Bottom of the lowest band, from local energies, in a hexagonal lattice with space group P3̄m1

A particle in the infinite continuum has H = −∇² + V, where

V = −0.6 C₁ − 0.8 C₂
C₁ = cos(x + z) + cos(y − z) + cos(x − y − z)
C₂ = cos(x − z) + cos(y + z) + cos(x − y + z)

The coordinates are the phases bᵢ·r of the cell's reciprocal basis, so ∇² = ∂x² + ∂x∂y + ∂y² + 0.5∂z², with energies in units of ħ²b₁²/2m. Reciprocal vectors G = (h, j, l) have integer entries, and |G|² = h² + hj + j² + 0.5l². Bound the least energy E₀, which is measured from V's mean.

Bounds are rounded outwards (lower ones down, upper ones up). Percentages come from the printed numbers.

Term by term, V ≥ v = −(0.6×3 + 0.8×3) = −4.2. To improve on E₀ ≥ −4.2, write H = (∇ + ∇S)†·(∇ + ∇S) + ε, with S real and periodic. Here ε = V + ∇²S − |∇S|² is the local energy of exp(−S). The first term is nonnegative and annihilates exp(−S), so min ε ≤ E₀ ≤ max ε (Barta).

Build S from C₁ and C₂. Each symmetrized wave C below has −∇²C = tC, so its coefficient in ∇Cᵢ·∇Cⱼ is that in CᵢCⱼ times (tᵢ + tⱼ − t)/2.

wave | t | size at most
C₁ | 1.5 | 3
C₂ | 1.5 | 3
C₃ = cos x + cos y + cos(x − y) | 1 | 3
C₄ = cos 2z | 2 | 1
C₅ = cos(2x − y) + cos(x − 2y) + cos(x + y) | 3 | 3
C₆ = cos(x + 2z) + cos(y − 2z) + cos(x − y − 2z) | 3 | 3
C₇ = cos(x − 2z) + cos(y + 2z) + cos(x − y + 2z) | 3 | 3
C₈ = cos 2x + cos 2y + cos(2x − 2y) | 4 | 3
C₉ = [cos(2x − y) + cos(x − 2y) + cos(x + y)] cos 2z | 5 | 3
C₁₀ = cos(2x + 2z) + cos(2y − 2z) + cos(2x − 2y − 2z) | 6 | 3
C₁₁ = cos(2x − 2z) + cos(2y + 2z) + cos(2x − 2y + 2z) | 6 | 3

C₁² = 3/2 + C₅ + C₇ + (1/2) C₁₀, so |∇C₁|² = 9/4 − (3/4) C₁₀
C₁C₂ = C₃ + (3/2) C₄ + (1/2) C₈ + C₉, so ∇C₁·∇C₂ = C₃ + (3/4) C₄ − (1/4) C₈ − C₉
C₂² = 3/2 + C₅ + C₆ + (1/2) C₁₁, so |∇C₂|² = 9/4 − (3/4) C₁₁

For S = s₁C₁ + s₂C₂, ε has mean −2.25 s₁² − 2.25 s₂², and its terms include C₁ times −0.6 − 1.5 s₁ and C₂ times −0.8 − 1.5 s₂.

The coefficients −0.4 and −8/15 would make ∇²S cancel V. Tuned for a term-by-term estimate, S = −0.5 C₂ gives
ε = −0.5625 − 0.6 C₁ − 0.05 C₂ + 0.1875 C₁₁.
The waves add up to at most 2.513 in size, so E₀ ≥ −3.08.

Tuned for the true minimum, S = −0.26 C₁ − 0.29 C₂ gives
ε = −0.341325 − 0.21 C₁ − 0.365 C₂ − 0.1508 C₃ − 0.1131 C₄ + 0.0377 C₈ + 0.1508 C₉ + 0.0507 C₁₀ + 0.063075 C₁₁.
Subdivision proves −1.91 ≤ ε ≤ 1.8 everywhere.

Since min ε is concave in S, it can be maximized numerically, and then proved by subdivision. The listed waves join S in order of their terms' sizes in the last ε above. The shortfall is measured from the upper end of −1.4420 ≤ E₀ ≤ −1.4419, which Ritz's method and a Schur complement give in 770 fully symmetric functions (the ground state is positive, so it has that symmetry).

waves in S | rounded coefficients of C₁, C₂ | E₀ ≥ | relative shortfall | time
C₁ and C₂ | −0.26, −0.29 | −1.91 | 32% | 69 ms
+ C₃, C₉ | −0.35, −0.38 | −1.66 | 15% | 0.7 s
+ C₄, C₁₀, C₁₁ | −0.35, −0.38 | −1.60 | 11% | 3.5 s
+ C₅, C₆, C₇, C₈ | −0.32, −0.36 | −1.57 | 8.9% | 0.5 s
+ 11 more from the previous row's ε | −0.26, −0.31 | −1.464 | 1.5% | 0.8 s

The dual of the first row minimizes the energy over densities subject only to the uncertainty relation ⟨−∇²⟩ ≥ (9/16) ⟨C₁⟩²/⟨9/4 − (3/4) C₁₀⟩ and those for other mixtures of C₁ and C₂. These means are uncertified:

mean of | relaxed density | ground state
C₁ | 1.9 | 1.9
C₂ | 1.9 | 1.9
−∇² | 0.79 | 1.2

Second-order perturbation theory gives −0.6²×(3/2)/1.5 − 0.8²×(3/2)/1.5 ≈ −1.000, which is provably too high, by about 31% of |E₀|.